Model of an ion on sidebands of two modes with a Kerr term: third level of a sector

A doublet (σz = ±1, σ₊ = σ₋† = |↑⟩⟨↓|) couples to untruncated oscillators a and b. In units of a's quantum,
H = a†a + 0.5b†b + 0.25σz + 0.1a†²a² + 0.25(a²σ₊ + a†²σ₋) + 0.6(b†σ₊ + bσ₋).
Enclose the third-lowest eigenvalue E among the states that H connects to |0,0,↑⟩ (no quanta in a, none in b).

Bounds are rounded outwards (lower ones down, upper ones up). Gaps and percentage errors come from the printed numbers.

bσ₋ annihilates |0,0,↑⟩, and a†²σ₋ and b†σ₊ alternately generate |0,0,↑⟩, |2,0,↓⟩, |2,1,↑⟩, |4,1,↓⟩, |4,2,↑⟩, …. In this chain d(n) = ⟨n|H|n⟩ and β(n) = ⟨n−1|H|n⟩², counting sites from 0.
|2j,j,↑⟩: d(2j) = 2j + 0.5j + 0.25 + 0.1(2j)(2j−1) = 0.4j² + 2.3j + 0.25, β(2j) = 0.36j.
|2j+2,j,↓⟩: d(2j+1) = (2j+2) + 0.5j − 0.25 + 0.1(2j+2)(2j+1) = 0.4j² + 3.1j + 1.95, β(2j+1) = 0.0625(2j+2)(2j+1).
Thus d = 0.25, 1.95, 2.95, 5.45, 6.45, 9.75, 10.75, 14.85, … and β = 0, 0.125, 0.36, 0.75, 0.72, 1.875, 1.08, 3.5, ….

For any weight q > 0, a link can lower the energy by at most qψ(n)² + (β/q)ψ(n−1)², by a completed square. So H ≥ diag R, with R(n) = d(n) − q(n) − β(n+1)/q(n+1) and q(0) = 0. For the tail, q(2j) = 1.25j and q(2j+1) = 0.5(2j+2) give
R(2j) = 0.4j² + 2.3j + 0.25 − 1.25j − 0.125(2j+1) = 0.4j² + 0.8j + 0.125,
R(2j+1) = 0.4j² + 3.1j + 1.95 − 0.5(2j+2) − 0.288 = 0.4j² + 2.1j + 0.662.
Beyond site 5, R(n) ≥ R(6) = 6.125 ≥ x = 2.98, so there the pivots of H − x, eliminated inwards by p(n) = d(n) − x − β(n+1)/p(n+1), are at least q(n). From q(6) = 3.75, rounding down:
p(5): 6.77 − 1.08/3.75 → 6.482
p(4): 3.47 − 1.875/6.482 → 3.18
p(3): 2.47 − 0.72/3.18 → 2.243
p(2): −0.03 − 0.75/2.243 → −0.365
p(1): −1.03 + 0.36/0.365 → −0.044
p(0): −2.73 + 0.125/0.044 → 0.11
With two negative pivots, Sylvester's law of inertia allows at most two levels below x, so E ≥ 2.98.

Cutting the chain after site 5 can only raise each level (Ritz). At x = 2.982, rounding up:
p(5): 6.768 → 6.768
p(4): 3.468 − 1.875/6.768 → 3.191
p(3): 2.468 − 0.72/3.191 → 2.243
p(2): −0.032 − 0.75/2.243 → −0.366
p(1): −1.032 + 0.36/0.366 → −0.048
p(0): −2.732 + 0.125/0.048 → −0.127
Three are negative, so E < 2.982.

Likewise, with more digits and enough sites to converge, for levels 1 to 4:
level | uncoupled | lower | upper
1 | 0.25 | 0.1737 | 0.1738
2 | 1.95 | 1.6932 | 1.6933
3 | 2.95 | 2.9810 | 2.9811
4 | 5.45 | 5.0725 | 5.0726
Levels 2 and 3 stay at least 1.28 apart.

Levels 2 to 4 have the mean spacing D ≈ 1.69. Each row is a separate certificate, whose pivots keep more digits than the worked ones.
last site kept | lower (pivots) | upper (chain cut there) | gap/D | time
2 | 2.95 | 3.24 | 0.17 | 4 ms
3 | 2.974 | 3.002 | 0.017 | 4 ms
4 | 2.9783 | 2.9828 | 0.0027 | 4 ms
5 | 2.980972 | 2.981058 | 5.1e-5 | 4 ms
6 | 2.9810125 | 2.9810178 | 3.1e-6 | 5 ms
7 | 2.981016127 | 2.981016169 | 2.5e-8 | 4 ms

The uncertified eigenvector's largest weights are 65% on |2,1,↑⟩, 24% on |2,0,↓⟩ and 10% on |4,1,↓⟩, with ⟨a†a⟩ ≈ 2.20, ⟨b†b⟩ ≈ 0.762 and ⟨σz⟩ ≈ 0.323. Second-order perturbation theory about site 2 gives 2.95 + 0.36/1 − 0.75/2.5 ≈ 3.010, which is too high by 1.7% of D.